Orientation of ⁷Li¹⁰⁷Ag in 300 kV/cm and 60 GW/cm²

Treat ⁷Li¹⁰⁷Ag as a rigid linear rotor with B = 13.34 GHz. A static field of 300 kV/cm acts on its dipole of 4.73 D, and a nonresonant laser of 60 GW/cm², polarized along that field, acts on its polarizability anisotropy of 6 Å³ (B3LYP/def2-TZVPPD). The coupling is 0.5034 GHz per D·kV/cm and 0.3163 GHz per Å³·GW/cm². In units of B, rounded, with constants dropped and nuclear spin ignored,

H = J² − 53.5 cos θ − 8.54 cos²θ,

where θ is the angle between axis and field. The angular momentum J has projection M = 1 on the field. Bound the lowest energy E in this sector, and its ⟨cos θ⟩. All claims are about this model, not about experiment.

Bounds, including derived ones and the tabulated min U and max U, are rounded outwards (lower ones down, upper ones up). Slacks come from the printed numbers.

Put c = cos θ and write the state's θ dependence as (1 − c²)^(1/2)f(c). Then H takes f to −(1 − c²)f″ + 4cf′ + (2 − 53.5c − 8.54c²)f. Dropping the derivatives gives E ≥ −60.04, from c = 1. The field-free state f = 1 has ⟨c⟩ = 0 and ⟨c²⟩ = 0.2, so E ≤ 0.30.

For f = exp(∫W dc) the local energy is

U = 2 − 53.5c − 8.54c² + 4cW − (1 − c²)(W′ + W²),

and Barta's inequalities put E between its least and greatest values on [−1, 1]. The least is concave in W, so finding a good polynomial W is a convex problem.

W = 5.3 gives U = −26.09 − 32.3c + 19.55c², with minimum −39.431 at c = 0.83.

W = 6.093 − 0.875c gives U ≈ −34.24965 − 18.46525c + 23.44402c² − 10.66275c³ + 0.76563c⁴, with minima −39.1674 at c = 0.75 and −39.1680 at c = 1.

W = 6.4296 − 1.60522c + 0.40218c² gives U ≈ −37.734536 − 7.944115c + 17.025212c² − 16.93759c³ + 7.586696c⁴ − 1.291175c⁵ + 0.161749c⁶, with minima −39.14017 at c = 0.62 and −39.14016 at c = 0.9.

In the table, Ritz's upper bound uses a polynomial f of one degree more than W. Degree 25 gives E ≤ −39.13780644, which is 39.4 below the field-free state's energy. Slack is the distance from min U up to that bound, relative to 39.4. The moments are those of the dual optimum, an uncertified distribution on the lowest points of U.

degree of W | min U | slack | max U | Ritz | ⟨c⟩ | ⟨c²⟩ | time
0 | −39.44 | 0.77% | 26 | −22 | 0.829 | 0.687 | 40 ms
1 | −39.168 | 0.077% | 20 | −32.7 | 0.826 | 0.696 | 50 ms
2 | −39.1402 | 0.0061% | 14 | −37.0 | 0.826 | 0.697 | 80 ms
3 | −39.13818 | 0.00095% | 9 | −38.59 | 0.826 | 0.697 | 100 ms
5 | −39.1378163 | 2.5×10⁻⁵% | 2 | −39.124 | 0.826 | 0.697 | 200 ms

The state of degree 25 has ⟨c⟩ = 0.826 and ⟨c²⟩ = 0.697. Altogether −39.1378163 ≤ E ≤ −39.13780644, or about −522.1 GHz for ⁷Li¹⁰⁷Ag. Barta's lower bound is closer than Ritz's upper one in every row. The constant W = 53.5/4 would make U flat, and the bound exact, if the cos²θ coupling were W² ≈ 179 in place of 8.54.

E is concave in the coupling x = 53.5 of cos θ, with slope −⟨cos θ⟩. Lower bounds on either side (each from its own W), with the Ritz bound at x (rounded up), therefore enclose the slope. W of degree 0 gives E ≥ −15.4 at x = 23.5 and E ≥ −64.8 at 83.5, so (−15.4 + 39.1)/30 ≤ ⟨cos θ⟩ ≤ (−39.1 + 64.8)/30, or 0.790 ≤ ⟨cos θ⟩ ≤ 0.857. W of degree 1 gives E ≥ −30.98 at x = 43.5 and E ≥ −47.5 at 63.5, so (−30.98 + 39.13)/10 ≤ ⟨cos θ⟩ ≤ (−39.13 + 47.5)/10, or 0.815 ≤ ⟨cos θ⟩ ≤ 0.837. W of degree 5 gives E ≥ −39.055191 at x = 53.4 and E ≥ −39.220456 at 53.6, so (−39.055191 + 39.137806)/0.1 ≤ ⟨cos θ⟩ ≤ (−39.137806 + 39.220456)/0.1, or 0.82615 ≤ ⟨cos θ⟩ ≤ 0.82650. The mean dipole of ⁷Li¹⁰⁷Ag along the field is between 3.9076 and 3.9094 D.

Gaps and ratios use the printed bounds unless stated. Intermediate decimals and uncertified values are each rounded from full precision. The final lower bound is the table's at degree 5.